Ground-state bootstrap of coupled anharmonic modes

On the whole of ℝ², with ħ = 1, H = ½(p_x² + p_y²) + V and
  V = 0.5x² + x⁴ + 0.1y⁴ + 0.1xy².
Bound the ground energy E₀ on both sides.

Bounds, including derived ones, are rounded outwards (lower ones down, upper ones up). Widths and growth factors come from the printed numbers, and keep two significant digits.

The ground state is invariant under y → −y. The partial derivatives of V are
  V_x = 4x³ + 0.1y² + x
  V_y = 0.4y³ + 0.2xy
Stationarity, ⟨[H, O]⟩ = 0, gives
  O = xp_x: ⟨p_x²⟩ = 4⟨x⁴⟩ + 0.1⟨xy²⟩ + ⟨x²⟩
  O = yp_y: ⟨p_y²⟩ = 0.4⟨y⁴⟩ + 0.2⟨xy²⟩
  O = p_x: 4⟨x³⟩ + 0.1⟨y²⟩ + ⟨x⟩ = 0
So E₀ = ⟨ε⟩, with ε = 3x⁴ + 0.3y⁴ + 0.25xy² + x².

Every state has ⟨O†O⟩ ≥ 0, and the ground state also has ⟨O†[H, O]⟩ ≥ 0, as O cannot lower its energy. For O = ∂_x + W, with a polynomial W, these are ⟨P⟩ ≥ 0 and ⟨N⟩ ≥ 0, where
  P = xV_x + W² − W_x, N = ½V_xx − 2WV_x + 0.5|∇W|², and likewise in the other variables.

From below:
  O = ∂_x + 1.5x + 0.1y²: P₁ = 4x⁴ + 0.01y⁴ + 0.4xy² + 3.25x² − 1.5
  O = ∂_y + 0.6y: P₂ = 0.4y⁴ + 0.2xy² + 0.36y² − 0.6
  ε − 0.5P₁ − 0.5P₂ = x⁴ + 0.095y⁴ − 0.05xy² − 0.625x² − 0.18y² + 1.05
This equals 0.83 + vᵀGv, where the positive pivots of G's Gaussian elimination show that it is a sum of squares:
  v = (y², x², x, 1), G = [0.095, 0, −0.025, −0.09; 0, 1, 0, −0.34; −0.025, 0, 0.055, 0; −0.09, −0.34, 0, 0.22], pivots ≈ 0.095, 1.0, 0.048, 0.0076
Hence E₀ ≥ 0.83.

From above:
  O = ∂_x + 2.5x: N₃ = −20x⁴ − 0.5xy² + x² + 3.625
  O = ∂_y + 1.2y: N₄ = −0.96y⁴ − 0.48xy² + 0.6y² + 0.1x + 0.72
  −ε − 0.2N₃ − 0.4N₄ = x⁴ + 0.084y⁴ + 0.042xy² − 1.2x² − 0.24y² − 0.04x − 1.013
This equals −1.58 + vᵀGv:
  v = (y², x², x, 1), G = [0.084, 0, 0.021, −0.12; 0, 1, 0, −0.61; 0.021, 0, 0.02, −0.02; −0.12, −0.61, −0.02, 0.567], pivots ≈ 0.084, 1.0, 0.015, 0.017
Hence E₀ ≤ 1.58.

Give weight 1 to x and y and weight 2 to each momentum. Both conditions, for all O up to a total weight, and stationarity, for products of two such O, form a semidefinite program in the moments. Its least and greatest ⟨H⟩ bound E₀, and its duals are checked exactly. The width between the bounds is relative to the zero-point energy, E₀ − min V ≈ 1.11.

constraints | free moments | lower | upper | width | seconds
⟨V⟩ with position moments only | 8 | −0.0001 | none | — | 0.02
weight 2, without ⟨O†[H, O]⟩ ≥ 0 | 7 | 0.871 | none | — | 0.03
weight 2 (8 operators) | 10 | 0.871 | 1.522 | 0.59 | 0.04
weight 3 (16 operators) | 20 | 1.1108 | 1.139 | 0.025 | 0.07
weight 4 (30 operators) | 30 | 1.1128648 | 1.11326 | 3.6×10⁻⁴ | 0.2
weight 5 (50 operators) | 48 | 1.11287370 | 1.11287417 | 4.2×10⁻⁷ | 0.6
weight 6 (80 operators) | 65 | 1.11287371 | 1.11287372 | 9.0×10⁻⁹ | 2

Trial states give E₀ ≤ 1.11332 (Hartree product) and E₀ ≤ 1.11287372 (44 oscillator states a variable). The bootstrap's upper bound passes the first at weight 4.

With constraints left out at weight 4, each bound's distance from the opposite end of the best interval, [1.11287371, 1.11287372], grows by the factor in brackets:

restriction | lower | upper
no product of two momenta | 1.112801 (×8.2) | 1.11327 (×1.0)
no O above weight 2 mixes variables | 1.112860 (×1.5) | 1.11360 (×1.9)
⟨O†O⟩ only without momenta | 0.796 (×36000) | 1.168 (×140)
⟨O†[H, O]⟩ ≥ 0 only to weight 3, stationarity kept | 1.1108 (×230) | 1.138 (×65)
⟨O†O⟩ only to weight 3 | 1.1108 (×230) | 1.1205 (×20)

The same constraints bound other means. The further columns are uncertified.

mean of | certified at weight 4 | a loose optimum at weight 2, without ⟨O†[H, O]⟩ ≥ 0 | Hartree product state
x | [−0.01660, −0.01635] | −0.017 | −0.016
x² | [0.25715, 0.25753] | 0.33 | 0.26
y² | [0.6194, 0.6214] | 0.86 | 0.62
x²y² | [0.1595, 0.1608] | 0.28 | 0.16
x⁴ | [0.18264, 0.18283] | 0.11 | 0.18
p_x² | [0.98619, 0.98657] | 0.76 | 0.99

The covariance of x² and y² is in [−0.0006, 0.0016], which leaves its sign open. O = y − 0.02xy − 0.04y³ has zero mean, ⟨O[H, O]⟩ ≤ 0.4337 and ⟨O²⟩ ≥ 0.5411, so E₁ − E₀ ≤ 0.802 (diagonalization gives 0.798). The variance of x is at least 0.256, so the dipole sum rule makes its polarizability at least 4 × 0.256² ≥ 0.262.